Bounds from concavity in the Hubbard model on a chain with triangles, four-rings and five sites per cell at n = 1

Spin-½ electrons move on an infinite one-dimensional lattice with sites A, B, C, D and E in each cell. Each cell's bonds, with the far end's cell offset in brackets, are of four types:
  α: A–B, A–E
  β: B–D, D–E
  γ: C–D, C–D(1)
  δ: C–C(1)
Coordination numbers are 2 for A, B and E, and 4 for C and D.

  H = −Σ_bonds t T_ij + Σ_sites U d_i,

with T_ij = Σ_σ (c†_iσ c_jσ + h.c.), n_i = n_i↑ + n_i↓ and d_i = n_i↑ n_i↓. Here t = 1 and U = 6. There is n = 1 electron per site, and e is the ground-state energy per site. What do energy bounds at other values of U prove about w = ⟨∂H/∂U⟩ per site, in any ground state at U = 6?

Bounds on e and w are rounded outwards (lower ones down, upper ones up). Gaps come from the printed numbers.

Here w = 0.2⟨d_i on A⟩ + 0.4⟨d_i on B and E⟩ + 0.2⟨d_i on C⟩ + 0.2⟨d_i on D⟩, averaged over equivalent terms. The ground state at U = 6 is a trial state at any other U, so e(U) ≤ e(6) + (U − 6)w. A lower bound at a larger U therefore limits w from below, and one at a smaller U from above.

Lower bounds come from Anderson's argument. In a symmetry-averaged state equivalent terms have equal means, so one cell of H − μ Σ n_i has the same mean as any cluster operator h with the same total coefficient for each type of term. That mean is at least the lowest level of h over all particle numbers, or the sum of these if several clusters share h. The equivalent sites are B ~ E. The coefficients are optimized on the sites C0 B1 C1 D1 (I) and A0 B0 D0 E0 (II), and then on C0 A1 B1 C1 D1 E1 C2 D2, there with T_ij and S_i·S_j allowed on further pairs (S_i the spin at i), in 15 s a point. Sites are named by position, so B1 is site B of cell 1. Upper bounds are from matrix-product states of bond dimension up to 56. The gap between the two is given relative to the energy that the upper bound gains over uncorrelated sites, filled at random so as to minimize just the on-site terms. These have energy 0.

At U = 6, with sites numbered from 1 as listed, the coefficients on four sites, at μ = 4.22, round to
  h on I = −0.19 T_24 − 2(T_14 + T_34)/2 − T_13 + 0.34 d_2 + 6(d_1 + d_3)/2 + 3.91 d_4 + 0.02 n_2 − 4.22(n_1 + n_3)/2 − 1.99 n_4.
  h on II = −2(T_12 + T_14)/2 − 1.81(T_23 + T_34)/2 + 6 d_1 + 11.66(d_2 + d_4)/2 + 2.09 d_3 − 4.22 n_1 − 8.46(n_2 + n_4)/2 − 2.23 n_3.
With 0, 1, 2, … electrons the lowest levels are about 0.00, −4.07, −7.38, −7.719, −7.725, −7.42, −6.68, −4.79, −2.13 on I; 0.00, −5.88, −10.96, −14.24, −16.642, −16.649, −15.94, −13.42, −10.07 on II. The proved minima give e ≥ [−7.7248 − 16.6495 + 4.22 × 5]/5 ≥ −0.655. A separate certificate, not shown, has less rounded coefficients, and its own minima over all particle numbers give −0.654.

At U = 12, the coefficients on four sites, at μ = 8.35, round to
  h on I = −0.23 T_24 − 2(T_14 + T_34)/2 − T_13 − 0.01 d_2 + 12(d_1 + d_3)/2 + 7.38 d_4 + 0.01 n_2 − 8.35(n_1 + n_3)/2 − 3.61 n_4.
  h on II = −2(T_12 + T_14)/2 − 1.77(T_23 + T_34)/2 + 12 d_1 + 24.01(d_2 + d_4)/2 + 4.62 d_3 − 8.35 n_1 − 16.71(n_2 + n_4)/2 − 4.74 n_3.
The levels are about 0.00, −6.01, −10.88, −12.877, −12.882, −12.884, −11.70, −8.88, −4.53 on I; 0.00, −9.93, −18.77, −25.94, −30.783, −30.787, −28.32, −24.19, −18.97 on II. The proved minima give e ≥ [−12.8839 − 30.7869 + 8.35 × 5]/5 ≥ −0.385. A separate certificate with less rounded coefficients gives −0.383.

The table's other lower bounds, including all those on 8 sites, come from separate certificates that are not shown. Unless stated otherwise, what follows uses the better lower bound in each row.
U | lower bound, 4 sites | lower bound, 8 sites | upper bound | gap
0 | −1.557 | −1.364 | – | –
1.5 | −1.211 | −1.052 | – | –
3 | −0.959 | −0.820 | −0.778 | 5.4%
4.5 | −0.779 | −0.651 | – | –
6 | −0.654 | −0.530 | −0.485 | 9.3%
9 | −0.487 | −0.377 | – | –
12 | −0.383 | −0.289 | −0.269 | 7.4%
18 | −0.267 | −0.195 | – | –
24 | −0.204 | −0.147 | – | –

The chords from U = 6 are:
  to 0: w ≤ (−0.485 + 1.364)/6 ≤ 0.147
  to 1.5: w ≤ (−0.485 + 1.052)/4.5 ≤ 0.126
  to 3: w ≤ (−0.485 + 0.820)/3 ≤ 0.112
  to 4.5: w ≤ (−0.485 + 0.651)/1.5 ≤ 0.111
  to 9: w ≥ (−0.377 + 0.485)/3 ≥ 0.036
  to 12: w ≥ (−0.289 + 0.485)/6 ≥ 0.032
  to 18: w ≥ (−0.195 + 0.485)/12 ≥ 0.024
  to 24: w ≥ (−0.147 + 0.485)/18 ≥ 0.018
So 0.036 ≤ w ≤ 0.111, from U = 9 and 4.5. The trial state has 0.061 (uncertified). With four sites the range is 0.018 to 0.158.

At U = 3 the best chords go to 4.5 and 1.5: w ≥ (−0.651 + 0.778)/1.5 ≥ 0.084 and w ≤ (−0.778 + 1.052)/1.5 ≤ 0.183, against 0.139 in the trial state.
At U = 12 the best chords go to 18 and 9: w ≥ (−0.195 + 0.269)/6 ≥ 0.012 and w ≤ (−0.269 + 0.377)/3 ≤ 0.036, against 0.020 in the trial state.
Thus w falls by at least 0.048 from U = 3 to 12. Concavity also fills in the table: e(7.5) is at least the average of −0.530 and −0.377, so at least −0.454, and at most −0.485 + 1.5 × (0.111) ≤ −0.318.